Bose–Hubbard model on the zigzag chain at filling 1

Each site of the infinite zigzag chain (short bonds join i to i + 1, and long bonds i to i + 2) holds any number of bosons, n = b†b. A site has 2 short bonds and 2 long bonds.
H = −Σ_short K_ij − ¼ Σ_long K_ij + Σ u_i, with K_ij = b_i†b_j + h.c. and u = 5n(n − 1).
Bound e, the lowest energy per site at mean density ⟨n⟩ = 1.

Bounds and percentage ranges are rounded outwards (lower ends down, upper ends up). Gaps and other percentages come from the printed numbers.

Anderson's bound writes H as a sum of overlapping cluster Hamiltonians h, each at least its lowest level. A chemical potential handles the density: replacing u by v = u − 0.5n shifts e by −0.5. Each h conserves N = Σ n, so small N can be diagonalized (levels at or near the minimum are rounded down, to certified floors). For the tail of large N, h is bounded by a sum of one-site floors, since ±K_ij ≤ n_i + n_j.
A short bond has h = −K₁₂ + 0.4(v₁ + v₂). On |1, 1⟩, |2, 0⟩ (symmetrized) it is [−0.4, −2; −2, 3.6]. For N = 0…2 the lowest levels are 0, −1.2, −1.2285. For whole n the floor is 2n² − 3.2n ≥ 3n − 4.4 on each end, so h ≥ 3N − 8.8, which is at least 0.2 from N = 3 on.
A long bond has 1/4 times the h of a short bond.
So e ≥ 0.5 − 1.2285 − 0.3072 ≥ −1.036.

For the star of bonds around a site, let h be 0.69u − 2.79n at the centre, plus the mean of 0.28u − 0.9n − K over its 2 short neighbours, plus the mean of 0.03u − 0.06n − 0.25K over its 2 long neighbours. For N = 0…8 the lowest levels are 0, −2.997, −3.75, −4.221, −4.304, −4.3464, −4.296, −4.188, −4.004, and none is below −3.756 from there to N = 13. For whole n the floor is 3.45n² − 7.49n ≥ 0.6n − 4.64 on the centre, 0.7n² − 1.65n ≥ 0.6n − 1.7 on each of 2 tips and 0.075n² − 0.23n ≥ 0.6n − 2.28 on each of 2 tips, so h ≥ 0.6N − 12.6, which is at least −4.2 from N = 14 on. The stars add up to H with u replaced by u − 3.75n, so e ≥ 3.75 − 4.3464 ≥ −0.597.

Trial states bound e from above. The best Gutzwiller product of one-site states that was found has probabilities P(0), P(1), … ≈ 0.090, 0.821, 0.088, 0.001, <0.001, … with |⟨b⟩| = 0.67. From its unrounded amplitudes, on-site energy 0.91637 and hopping −1.12336 give e ≤ −0.206. Products of clusters of 2 sites, holding 1/2 of the short bonds, give −0.288. A pair gas starts from n = 1 everywhere, with energy 0. Exciting a bond to (|2, 0⟩ + |0, 2⟩)/√2 costs Δ = 10, with matrix element τ = 2 and 1/2 on short and long bonds. Let ψ be the square root of a distribution that excites disjoint bonds with weight y² each, y = 0.18 and 0.044. As ψ ≥ 0 and no off-diagonal element of H is positive, other hops can be dropped, and a bond that is excited with probability w adds at most w(Δ − 2τ/y). The monomer–dimer recursion gives w ≥ 0.02935 and 0.001704. With 1 and 1 bonds per site that adds at most −0.380, so e ≤ −0.380. Matrix-product states of bond dimension 2, 4, 8 and 12 give −0.372, −0.514, −0.517 and −0.517.

In the table, a cluster's bonds first have equal weights within a class, each with its share of its ends. Then each u, n and bond gets its own weight. The chemical potential is optimized for every entry. Sectors up to the listed N (lower for a row's smaller clusters) are certified one by one, on symmetric states, which hold the lowest level by Perron–Frobenius. A double star is a bond and every bond that touches it. A star's rim is the bonds among its tips. 'With all neighbours' adds every adjacent site, and all bonds among them. An asterisk means that the tail's floor is reached, so a higher N could do better. Gaps from the reweighted bounds to −0.517 are relative to T = 1.12, the size of the hopping energy in the matrix-product state.
clusters | sites | N ≤ | states in the largest sector | e ≥ (equal) | e ≥ (reweighted) | gap | seconds
bonds | 2, 2 | 24 | 13 | −1.036 | −1.036 | 46% | 0.2
triangles | 3 | 6 | 16 | −0.765 | −0.759 | 22% | 0.09
two triangles on one bond | 4 | 8 | 85 | −0.664 | −0.636 | 11% | 0.2
stars | 5 | 14 | 960 | −0.642 | −0.597 | 7.1% | 1
stars with their rims | 5 | 9 | 365 | −0.621 | −0.581 | 5.7% | 0.3
6 consecutive sites | 6 | 13 | 4284 | −0.598 | −0.556 | 3.5% | 1
double stars | 6, 7 | 19 | 88660 | −0.596 | −0.543 | 2.3% | 59
triangles with all neighbours | 7 | 19 | 88660 | −0.584 | −0.541 | 2.1% | 66
bonds with all neighbours | 6, 7 | 19 | 88660 | −0.590 | −0.542 | 2.2% | 80
8 consecutive sites | 8 | 17 | 173052 | −0.574 | −0.534* | 1.5% | 120

For the 8 consecutive sites, leaving the weights of n, of u or of the bonds unoptimized gives −0.557, −0.570 or −0.567. With all weights free, also making equivalent sites agree on every P(n) up to n = 4 gives −0.533. Thus −0.533 ≤ e ≤ −0.517, and the Gutzwiller bound is too high by 27% to 30% of T.

With the hopping scaled by s, using reweighted 6 consecutive sites:
s | e ≥ | Gutzwiller e ≤ | its largest |⟨b⟩|
1/4 | −0.029 (limited by the tail) | 0.000 | 0
1/2 | −0.121 | 0.000 | 0
3/4 | −0.292 | −0.011 | 0.37
5/4 | −0.908 | −0.541 | 0.78
3/2 | −1.330 | −0.949 | 0.83
2 | −2.302 | −1.889 | 0.89
As e is concave in s, the true hopping energy at s = 1 is at least (−0.908 + 0.517)/0.25 = −1.564 and at most (−0.517 + 0.292)/0.25 = −0.9.